The spin of six strongly repelling electrons on a seven-site cluster with 15 bonds

The seven sites have one orbital each, and the 15 bonds are 1–2–…–7, 1–6, 1–7, 2–5, 2–6, 2–7, 3–5, 3–6, 4–7 and 5–7. The Hamiltonian is H = −t Σ hᵢⱼ + U Σ nᵢ↑nᵢ↓, where hᵢⱼ = Σσ (c†ᵢσ cⱼσ + h.c.) hops along a bond. Here t = −1, so energies are in units of |t|.

This finite Hubbard model holds six electrons, and E(S) is its lowest energy with total spin S. Which spin does the ground state have at large U, and from which U on can that be proved?

Each U that suffices for the proof is rounded up, as are bounds marked ≤, and any U up to which a trial state wins is rounded down. Ratios and percentages come from the printed numbers.

The one-electron levels are −2.21186, −1.62849, −1, −0.79484, 0.15055, 1.04518 and 4.43947. The fully polarized state fills the lowest six, for an energy of −4.4395 at any U. There is one hole, and the product of the matrix elements −t is positive around every loop, so Nagaoka's theorem puts that state among the lowest at U = ∞. Let T be the hopping, P project on states with no doubly occupied site, and Q = 1 − P. At U = ∞ only PTP is left.

S | multiplets in P | in Q | lowest of T | lowest of PTP
0 | 35 | 455 | −9.6807 | −3.5509
1 | 63 | 525 | −9.4755 | −3.9626
2 | 35 | 105 | −7.6965 | −4.2514
3 | 7 | 0 | −4.4395 | −4.4395

The septet wins at U = ∞, and since that state feels no repulsion, its energy E* ≈ −4.4395 is an upper bound at every U. For another spin, let γ be the height of PTP above E*, and κ the depth of T below E*, so that Q(H − E*)Q ≥ U − κ. With B = QTP, the Schur complement shows that this spin lies above E* once U > κ + ‖B(PTP − E*)⁻¹B†‖, and more crudely once U > κ + ‖B‖²/γ. For S = 2 the crude value is about 3.2570 + 18.19/0.1881. Keeping all of QHQ gives the exact U at which the spin passes E*. Each value is rounded up and verified (0.4 s in all), and covers every larger U.

S | κ | γ | ‖B‖² | U that suffices: crude | with the resolvent | with all of QHQ
0 | 5.2412 | 0.8886 | 29.02 | 37.9 | 21.6 | 15.1
1 | 5.0360 | 0.4769 | 25.65 | 58.9 | 26.8 | 20.5
2 | 3.2570 | 0.1881 | 18.19 | 100.0 | 29.4 | 24.9

So the ground state is a septet for every U ≥ 24.9. The crude test asks for 4.0 times that, and the resolvent for 1.18 times. Trial states show where full polarization fails. Moving the top electron to the lowest orbital with its spin reversed gains 3.2570, and costs U times the double occupancy Σ⟨nᵢ↑⟩⟨nᵢ↓⟩ = 0.5894×0.0221 + 2×0.7656×0.1444 + 0.7212×0.2482 + 0.6380×0.2348 + 0.7155×0.0203 + 0.8046×0.1857 ≈ 0.727. A Gutzwiller factor g on the doubly occupied amplitudes trades one for the other.

g | ⟨T⟩ − E* ≤ | double occupancy ≤ | beats E* for U <
1 | −3.2570 | 0.72697 | 4.48
0.7 | −3.0758 | 0.56609 | 5.43
0.5 | −2.5607 | 0.39963 | 6.40
0.3 | −1.4233 | 0.19331 | 7.36
0.2 | −0.5738 | 0.09625 | 5.96
0.1 | 0.4031 | 0.02594 | never

The best state with one reversed spin beats E* up to U = 24.8. The threshold for full polarization therefore lies between 24.8 and 24.9. The table's best Gutzwiller state gets to 30% of the latter. Uncertified values of E(S) − E*, for the spins that depend on U, are:

U | S = 0 | S = 1 | S = 2
1 | −3.997 | −3.993 | −2.575
2 | −3.160 | −3.126 | −1.999
5 | −1.562 | −1.499 | −0.944
10 | −0.449 | −0.516 | −0.351
20 | 0.226 | −0.011 | −0.050
50 | 0.628 | 0.284 | 0.096
100 | 0.759 | 0.381 | 0.142

Other electron numbers N < 7 go the same way.

N | E* | other S | κ | γ | ‖B‖² | U with the resolvent | with all of QHQ
2 | −3.8404 (S = 1) | 0 | 0.5833 | 0.0254 | 18.19 | 56.2 | 51.7
3 | −4.9866 (S = 1/2) | 3/2 | −0.1463 | 0.1463 | 0.00 | 0 | 0
4 | −5.6352 (S = 2) | 0 | 2.0455 | 0.2634 | 25.63 | 25.1 | 20.2
4 | the same | 1 | 1.4170 | 0.2474 | 21.37 | 18.5 | 14.5
5 | −5.5969 (S = 3/2) | 1/2 | 3.0838 | 0.0573 | 26.49 | 127 | 122
5 | the same | 5/2 | −0.1123 | 0.1123 | 0.00 | 0 | 0